Casimir bounds for a Heisenberg magnet in a field on a hexagon

Site i has spin sᵢ and spin vector Sᵢ (ħ = 1). Enclose the lowest eigenvalue E₀ of
  H = S₁·S₂ + 3S₁·S₆ + 3S₂·S₃ + 3S₃·S₄ + S₄·S₅ + 3S₅·S₆ − (3/2)Σᵢ Sᵢᶻ, with all spins 1/2

Bounds are rounded outwards (lower ones down, upper ones up). Percentages come from the rounded numbers as printed.

Giving each term its own lowest eigenvalue, E₀ ≥ −15. Larger blocks can do better, and the addition of angular momenta solves some of them.

If the spins of two groups of sites add up to p ≥ q, the scalar product of their spin vectors is at least −q(p + 1). Two groups of sites whose spins add up to p and q have, at total spin S, a scalar product of at least [S(S+1) − p(p+1) − q(q+1)]/2. When a block's field μ equals one of its allowed values of S, S(S+1)/2 − μS is least there. Allowing single bonds to take shares of the field, write H as the sum of the left sides in
  S₁·S₂ − (S₁ + S₂)ᶻ ≥ (2 − 2·(3/4))/2 − 1 = −3/4
  (5/2)S₁·S₆ ≥ −(5/2)·(1/2)·(3/2) = −15/8
  (1/2)[S₁·S₆ − (S₁ + S₆)ᶻ] ≥ (1/2)[(2 − 2·(3/4))/2 − 1] = −3/8
  (5/2)S₂·S₃ ≥ −15/8
  (1/2)[S₂·S₃ − (S₂ + S₃)ᶻ] ≥ −3/8
  2S₃·S₄ ≥ −2·(1/2)·(3/2) = −3/2
  S₃·S₄ − (S₃ + S₄)ᶻ ≥ −3/4
  (1/2)S₄·S₅ ≥ −(1/2)·(1/2)·(3/2) = −3/8
  (1/2)[S₄·S₅ − (S₄ + S₅)ᶻ] ≥ −3/8
  2S₅·S₆ ≥ −3/2
  S₅·S₆ − (S₅ + S₆)ᶻ ≥ −3/4
The shared terms add up: −1 − 1/2 = −3/2 for S₁ᶻ, S₂ᶻ, S₄ᶻ; 5/2 + 1/2 = 3 for S₁·S₆, S₂·S₃; −1/2 − 1 = −3/2 for S₆ᶻ, S₃ᶻ, S₅ᶻ; 2 + 1 = 3 for S₃·S₄, S₅·S₆; 1/2 + 1/2 = 1 for S₄·S₅. So E₀ ≥ −21/2 = −10.5.

Allowing stars (a site with some of its neighbours), write H as the sum of the left sides in
  (3/4)[S₁·S₂ − (S₁ + S₂)ᶻ] ≥ (3/4)[(2 − 2·(3/4))/2 − 1] = −9/16
  (3/4)[S₁·S₆ − (S₁ + S₆)ᶻ] ≥ −9/16
  (3/4)[S₂·S₃ − (S₂ + S₃)ᶻ] ≥ −9/16
  (3/4)[S₃·S₄ − (S₃ + S₄)ᶻ] ≥ −9/16
  (3/4)[S₄·S₅ − (S₄ + S₅)ᶻ] ≥ −9/16
  (3/4)[S₅·S₆ − (S₅ + S₆)ᶻ] ≥ −9/16
  (1/4)S₁·(S₂ + S₆) ≥ −(1/4)·(1/2)·2 = −1/4
  (9/4)S₃·(S₂ + S₄) ≥ −(9/4)·(1/2)·2 = −9/4
  (1/4)S₅·(S₄ + S₆) ≥ −1/4
  2S₆·(S₁ + S₅) ≥ −2·(1/2)·2 = −2
Here 3/4 + 1/4 = 1 for S₁·S₂, S₄·S₅; −3/4 − 3/4 = −3/2 for S₁ᶻ, S₂ᶻ, S₆ᶻ, S₃ᶻ, S₄ᶻ, S₅ᶻ; 3/4 + 1/4 + 2 = 3 for S₁·S₆, S₅·S₆; 3/4 + 9/4 = 3 for S₂·S₃, S₃·S₄. So E₀ ≥ −65/8 = −8.125.

For an upper bound, take the state with
  S₂ + S₄ (spin 1) and S₃ coupled to spin 1/2 up, with scalar product −1 and ⟨S₂ᶻ⟩ = ⟨S₄ᶻ⟩ = 1/3, ⟨S₃ᶻ⟩ = −1/6
  S₆ and S₁ + S₅ (spin 1) coupled to spin 1/2 up, with scalar product −1 and ⟨S₁ᶻ⟩ = ⟨S₅ᶻ⟩ = 1/3, ⟨S₆ᶻ⟩ = −1/6
In a group of sites at its largest spin p, Sᵢ acts as sᵢ/p times the group's spin, and an inner bond gives sᵢsⱼ. The moments follow from a rule: if spins p and q are coupled to total spin S with Sᶻ = S, the first has the mean z component [S(S+1) + p(p+1) − q(q+1)]/(2S + 2). A bond between separate factors of the state gives ⟨Sᵢᶻ⟩⟨Sⱼᶻ⟩. This gives ⟨H⟩ = (1/3)·(1/3) + 3·(−1/2) + 3·(−1/2) + 3·(−1/2) + (1/3)·(1/3) + 3·(−1/2) − 3/2 = −131/18 ≤ −7.2777.

Hence −8.125 ≤ E₀ ≤ −7.2777, a gap of 12% of the trial energy's depth below the spectrum's mean (at 0). Numerically (uncertified) E₀ ≈ −7.3427, so the lower bound has 92% of the slack.